Weighted cluster bounds for the Kondo lattice model on the dice lattice at n = 1

Spin-½ electrons move on an infinite two-dimensional lattice with sites A, B and C in each cell. Each site i also has a localized spin ½, labelled i′. Each cell's bonds, with the far end's cell offset in brackets, are A–B, B–A(1,0), C–A(1,0), B–A(0,1), C–A(0,1), C–A(1,1). Coordination numbers are 6 for A, and 3 for B and C.

  H = −Σ_bonds t T_ij + Σ_sites J_K S_i·S_i′,

with T_ij = Σ_σ (c†_iσ c_jσ + h.c.) and S_i the spin at i. Here t = 1 and J_K = 6. There is n = 1 electron per site, and e is the ground-state energy per site. How well do clusters of 2 to 5 sites, and stars, bound e from below?

Bounds are rounded outwards (lower ones down, upper ones up), and levels are rounded down unless marked “about”. Unless stated otherwise, gaps and percentages come from the printed numbers.

Single bonds. Sharing each site's terms equally among its bonds writes H as a sum of two-site operators h.
  6 per cell (1 = A, 2 = B): h = −T_12 + S_1·S_1′ + 2 S_2·S_2′. With N = 0 to 4 electrons the lowest levels are 0, −2.0347, −2.7711, −2.0347 and 0.
The minima add, so e ≥ 6 × (−2.7711)/3 = −5.5422.

Stars. Give each site its own terms and half of each of its bonds. Its neighbours then enter through a single orbital 2, with hopping ½√(Σt²).
  A: Σt² = 6 × 1², so h = −√1.5 T_12 + 6 S_1·S_1′, with lowest levels 0, −2.25 − 0.25√105 ≥ −4.8118, −4.8612, −2.25 − 0.25√105 ≥ −4.8118 and 0 for N = 0 to 4.
  B and C: Σt² = 3 × 1², so h = −√0.75 T_12 + 6 S_1·S_1′, with lowest levels 0, −2.25 − 0.25√93 ≥ −4.6610, −4.6741, −2.25 − 0.25√93 ≥ −4.6610 and 0 for N = 0 to 4.
So e ≥ [−4.8612 + 2 × (−4.6741)]/3 ≥ −4.7365.

Upper bounds come from trial states. Uncorrelated sites, filled at random so as to minimize just the on-site terms, have energy −4.5. A Fermi sea among frozen local spins (hardly any net spin) gives e ≤ −2.3342. Separate strips holding 7/9 of the bonds, in matrix-product states of bond dimension 120, give e ≤ −4.6732. A gap is the distance from a lower bound to −4.6732, relative to the energy −4.5 + 4.6732 = 0.1732 gained over the uncorrelated sites.

Anderson's clusters. Averaging a ground state over the lattice's symmetries keeps its energy and gives equivalent terms equal means. The equivalent sites are B ~ C. So if a cluster operator h has the same total coefficient, for each type of term, as one cell of H, then 3e = ⟨h⟩, which is at least the lowest level λ of h over all sectors of particle number and Sᶻ. Particle–hole symmetry makes a chemical potential unnecessary. A cluster's means refer to the lowest state of h, or to a mixture if there are several. The table gives the lower bound on e when each total is shared equally, and when the shares are optimized. Sites are named by position, so B10 is site B of cell (1,0).
row | sites | shape | bonds | largest sector | equal weights | optimized | gap | seconds
(a) | B00 C00 A01 | path | 2 | 56 | −5.2219 | −5.2219 | 317% | <0.1
(b) | A00 B00 A01 | path | 2 | 56 | −5.0731 | −5.0731 | 231% | <0.1
(c) | B00 C00 A01 A10 | 4-ring | 4 | 346 | −4.9546 | −4.9546 | 162% | 0.1
(d) | A00 B00 A01 A10 | star | 3 | 346 | −4.8978 | −4.8978 | 130% | <0.1
(e) | B00 C00 A01 B01 A10 | 4-ring, one dangling site | 5 | 2252 | −4.9671 | −4.8926 | 127% | 1
(f) | A00 B00 C00 A01 A10 | 4-ring, one dangling site | 5 | 2252 | −4.9099 | −4.8441 | 99% | 1
With equal weights (e) and (f) each lose to some smaller cluster. At equal size, optimized (d) beats (c) despite having fewer bonds. No row reaches the star bound.

Number the sites as listed, from 1. Row (e) has bonds 13 15 23 25 34. Its optimized weights round to
  h = −3.42(T_13 + T_23)/2 − 1.76(T_15 + T_25)/2 − 0.82 T_34 + 5.94 S_3·S_3′ + 0.06 S_5·S_5′ + 12(S_1·S_1′ + S_2·S_2′)/2.
With 0, 1, 2, … electrons the lowest levels are about 0.00, −6.28, −10.98, −14.60, −14.666, −14.678, −14.666, −14.60, −10.98, −6.28, 0.00. The proved minimum gives e ≥ −14.6778/3 = −4.8926.

Row (f) has bonds 12 24 25 34 35. In its certificate, h is the sum over rows of the coefficient times the average of the operators.
operators | equal share | mean at equal shares (uncertified) | optimized coefficient, rounded
T_ij, total −6:
  T_12 | 1/5 | 0.43 | −1.47
  T_24, T_25 | 2/5 | 0.41 | −3.74
  T_34, T_35 | 2/5 | 0.41 | −0.79
S_i·S_i′ on A, total 6:
  S_1·S_1′ | 1/3 | −0.72 | 0
  S_4·S_4′, S_5·S_5′ | 2/3 | −0.69 | 6
S_i·S_i′ on B and C, total 12:
  S_2·S_2′ | 1/2 | −0.66 | 11.95
  S_3·S_3′ | 1/2 | −0.69 | 0.05
The levels are about 0.00, −9.90, −12.22, −14.47, −14.518, −14.532, −14.518, −14.47, −12.22, −9.90, 0.00. The proved minimum gives e ≥ −14.5323/3 = −4.8441. Equal weights let ⟨S_2·S_2′⟩ exceed ⟨S_3·S_3′⟩ by 0.03, and the optimum brings both to about −0.68.

Reweighting (f) gains 0.0658, or 28% of its gap at equal weights. By the unrounded bounds of separate runs, reweighting only S_i·S_i′ gives 31% of that gain and only T_ij gives under 1%.

The gap 0.1709 of (f) splits among the terms of H by the difference of their uncertified means:
term | coefficient per site | mean in the bound | in the best trial state | part of the gap
T_ij | −2 | 0.35380 | 0.17326 | 0.3611
S_i·S_i′ on A | 2 | −0.70360 | −0.70691 | −0.0066
S_i·S_i′ on B and C | 4 | −0.68232 | −0.72822 | −0.1836

Result: −4.7365 ≤ e ≤ −4.6732, a gap of 37%. The lower bound comes from the stars, as worked above.